Bazley's bounds for two electrons on a 4-sphere

Two electrons on the surface of a 4-sphere in ℝ⁵ have H = −½(∇₁² + ∇₂²) + V, with V = 0.5/r along the chord r, for unit radius. For a radius of 0.5 bohr the energy is E/0.25 hartree. E is the second level of symmetry ¹S, whose states are functions of r alone.

Bounds are rounded outwards (lower ones down, upper ones up). Gaps and other percentages come from the printed numbers.

Write the state as f(r) times the free state with orbital momenta 0 and 0. On f, H = K + V, and means ⟨…⟩ have the weight r³(4 − r²) on [0, 2]. Here Krᵏ = ¼k(k + 6) rᵏ − k(k + 2) rᵏ⁻², so Kr² = −8 + 4r² and Kr⁴ = −24r² + 10r⁴. ⟨Krᵏ⟩ = 0 and ⟨r⟩ = 48/35 give ⟨r⁻¹⟩ = 4/5, ⟨r²⟩ = 2, ⟨r³⟩ = 64/21, ⟨r⁴⟩ = 24/5, ⟨r⁵⟩ = 256/33, ⟨r⁶⟩ = 64/5, ⟨r⁷⟩ = 3072/143, ⟨r⁸⟩ = 256/7 and ⟨r⁹⟩ = 4096/65.

K has eigenfunctions f₀ = 1, f₁ = 1 − (1/2)r² and f₂ = 1 − (5/4)r² + (5/16)r⁴, at 0, 4 and 10, and ⟨f₁²⟩ = ⟨1 − r² + (1/4)r⁴⟩ = 1 − 2 + 6/5 = 1/5 and ⟨f₂²⟩ = ⟨1 − (5/2)r² + (35/16)r⁴ − (25/32)r⁶ + (25/256)r⁸⟩ = 1 − 5 + 21/2 − 10 + 25/7 = 1/14. If P projects on the first n, Schwarz's inequality gives Bazley's V ≥ P(PV⁻¹P)⁻¹P. K plus this smaller operator is an n × n matrix with all other levels untouched, so its levels are lower bounds. V⁻¹ = r/0.5 needs
⟨f₀|r|f₀⟩ = ⟨r⟩ = 48/35
⟨f₀|r|f₁⟩ = ⟨r − (1/2)r³⟩ = 48/35 − 32/21 = −16/105
⟨f₁|r|f₁⟩ = ⟨r − r³ + (1/4)r⁵⟩ = 48/35 − 64/21 + 64/33 = 304/1155
⟨f₀|r|f₂⟩ = ⟨r − (5/4)r³ + (5/16)r⁵⟩ = 48/35 − 80/21 + 80/33 = −16/1155
⟨f₁|r|f₂⟩ = ⟨r − (7/4)r³ + (15/16)r⁵ − (5/32)r⁷⟩ = 48/35 − 16/3 + 80/11 − 480/143 = −688/15015
⟨f₂|r|f₂⟩ = ⟨r − (5/2)r³ + (35/16)r⁵ − (25/32)r⁷ + (25/256)r⁹⟩ = 48/35 − 160/21 + 560/33 − 2400/143 + 80/13 = 464/5005.
Normalized, V⁻¹ ≈ [[2.743, −0.6815, −0.1037], [−0.6815, 2.632, −0.7667], [−0.1037, −0.7667, 2.596]], which is inverted before rounding.
For n = 2, inverting and adding K gives [[0.390, 0.101], [0.101, 4.406]], with second eigenvalue 2.398 + √(2.008² + 0.101²) ≈ 4.409 < 10, so E ≥ 4.408.
For n = 3, inverting and adding K gives [[0.3956, 0.1171, 0.0504], [0.1171, 4.4504, 0.1377], [0.0504, 0.1377, 10.4279]], with second eigenvalue 4.451 < 18, so E ≥ 4.450.

From above, ⟨1/r − (1/2)r⟩ = 4/5 − 24/35 = 4/35 and ⟨1/r − r + (1/4)r³⟩ = 4/5 − 48/35 + 16/21 = 4/21 give the Ritz matrix [[0.400, 0.128], [0.128, 4.476]], with second eigenvalue 2.438 + √(2.038² + 0.128²) ≈ 4.480. Here are the bounds on E, with gaps relative to V's shift of this level, about 0.473.
n | lower | upper | gap
2 | 4.408 | 4.481 | 15%
3 | 4.450 | 4.475 | 5.3%
4 | 4.462 | 4.474 | 2.5%
8 | 4.4712 | 4.4730 | 0.38%
16 | 4.47266 | 4.47293 | 0.057%
32 | 4.472886 | 4.472922 | 0.0076%
The last step divides the gap by 0.057/0.0076 ≈ 7.5 ≈ 2^2.9, and 97% of the rest is the lower bound's, measured from the middle of the final enclosure. Even functions miss the cusp f′(0)/f(0) = 1/6. Inner projections and Rayleigh–Ritz on 6 powers of r, odd ones included (20 ms), give 4.472920919 ≤ E ≤ 4.472920933.